The magnetization curve of a spin-(½, ½, 1, ½) Heisenberg strip with four sites, one triangle, one square and one pendant spin per cell

Each cell n ∈ ℤ has spins aₙ, bₙ, cₙ and dₙ of lengths ½, ½, 1 and ½ (ħ = 1), and

H = H₀ − h Sᶻ_total, with H₀ = Σₙ [aₙ·bₙ + aₙ·dₙ + dₙ·aₙ₊₁ + aₙ·aₙ₊₁ + bₙ·cₙ + bₙ·bₙ₊₁].

Bound M, the ground state's Sᶻ per cell, for h ≥ 0.

Bounds on energies, M and h are rounded outwards (lower ones down, upper ones up). Widths come from the printed bounds.

Let e(h) be the ground-state energy per cell. At h = 2.8, the translates of

K = 0.75 a₁·b₁ + 0.25 a₂·b₂ + a₁·d₁ + d₁·a₂ + a₁·a₂ + b₁·c₁ + b₁·b₂ − 1.5 aᶻ₁ − 1.3 aᶻ₂ − 2 bᶻ₁ − 0.8 bᶻ₂ − 2.8 cᶻ₁ − 2.8 dᶻ₁

add up to H. The lowest sectors of K begin at −4.486 for total Sᶻ = ½ (25 states), −5.931 for 3/2 (16), −5.936 for 5/2 (6) and −5.25 for 7/2 (1). So e(2.8) ≥ −5.936.

Below, L ≤ e comes in the same way from clusters of up to nine spins, with the best added operator that cancels between translates. These are separate certificates, which are not printed, and L(2.8) = −5.851 improves on the bound from K. A matrix-product state with ⟨H₀⟩ ≤ ε and magnetization m (both rounded safely) gives e ≤ U = ε − hm, rounded up. Reversing all spins shows that M ≥ 0 for h > 0. A ground state at h is a trial state at h′, so (h′ − h)M ≤ U(h) − L(h′), and the best h′ on each side gives the last column. A cluster certificate proves M = 2.5 for h > 4.075.

h | ε | m | U | L | proved M
0 | −1.999 | 0 | −1.999 | −2.091 | within ±0.75
0.4 | −1.8453 | 0.8305 | −2.1775 | −2.298 | 0.21 to 1.40
0.8 | −1.6282 | 1.199 | −2.5874 | −2.737 | 0.72 to 1.61
1.2 | −1.3293 | 1.5 | −3.1293 | −3.314 | 1.03 to 1.71
1.6 | −1.3293 | 1.5 | −3.7293 | −3.905 | 1.24 to 1.77
2 | −1.1556 | 1.5898 | −4.3352 | −4.518 | 1.33 to 1.90
2.4 | −0.8123 | 1.7465 | −5.0039 | −5.174 | 1.41 to 2.01
2.8 | −0.4501 | 1.8859 | −5.7306 | −5.851 | 1.52 to 2.13
3.2 | −0.0292 | 2.0261 | −6.5127 | −6.604 | 1.67 to 2.21
3.6 | 0.4663 | 2.1717 | −7.3518 | −7.439 | 1.87 to 2.33
4 | 1.2422 | 2.3746 | −8.2562 | −8.28 | 2.06 to 2.49
4.4 | 1.75 | 2.5 | −9.25 | −9.25 | 2.5

The trial states stay at m ≈ 3/2 (3/5 of saturation) from h = 1.2 to 1.6, but with U − L up to 0.1847 there, M is held only loosely. The trial state at h = 1.2 has, averaged over n, ⟨aᶻₙ⟩ = 0.040, ⟨bᶻₙ⟩ = 0.035, ⟨cᶻₙ⟩ = 0.946, ⟨dᶻₙ⟩ = 0.480, ⟨aₙ·bₙ⟩ = −0.424, ⟨aₙ·dₙ⟩ = −0.036, ⟨dₙ·aₙ₊₁⟩ = −0.036, ⟨aₙ·aₙ₊₁⟩ = −0.319, ⟨bₙ·cₙ⟩ = −0.209 and ⟨bₙ·bₙ₊₁⟩ = −0.306.

At h = 1.6, the rows 0.8 and 2.8 give (−2.737 + 3.7293)/0.8 ≤ M ≤ (−3.7293 + 5.851)/1.2. That interval depends on the cluster (a run of sites in the order a₁, b₁, c₁, d₁, a₂, …) as follows. The row a₁…b₂ beats the −5.936 of K on the same cluster, because K has only simple weights and no other added operator.

best of up to three clusters of each length, by the sum of both L | L(0.8) | L(2.8) | M(1.6) | width, as a part of saturation | time
a₁…b₂ | −2.977 | −5.92 | 0.94 to 1.83 | 36% | 0.1 s
a₁…c₂ | −2.919 | −5.915 | 1.01 to 1.83 | 33% | 0.3 s
a₁…d₂ | −2.913 | −5.913 | 1.02 to 1.82 | 32% | 1 s
first table (up to 9 spins) | −2.737 | −5.851 | 1.24 to 1.77 | 21% | 8 s

The rounded table can't prove an exactly flat plateau, but it limits how wide one can be. A state of magnetization M has ⟨H₀⟩ ≥ L + hM for every row of the first table. To be a ground state it must lie at or below every trial energy, which is possible only between the fields listed here for chosen values of M.

M | ⟨H₀⟩ ≥ | lowest h | highest h
1/2 | −2.091 | 0 | (−1.6282 + 2.091)/(1.199 − 0.5) ≤ 0.67
3/2 | −1.505 | (−1.505 + 1.8453)/(1.5 − 0.8305) ≥ 0.50 | (−0.4501 + 1.505)/(1.8859 − 1.5) ≤ 2.74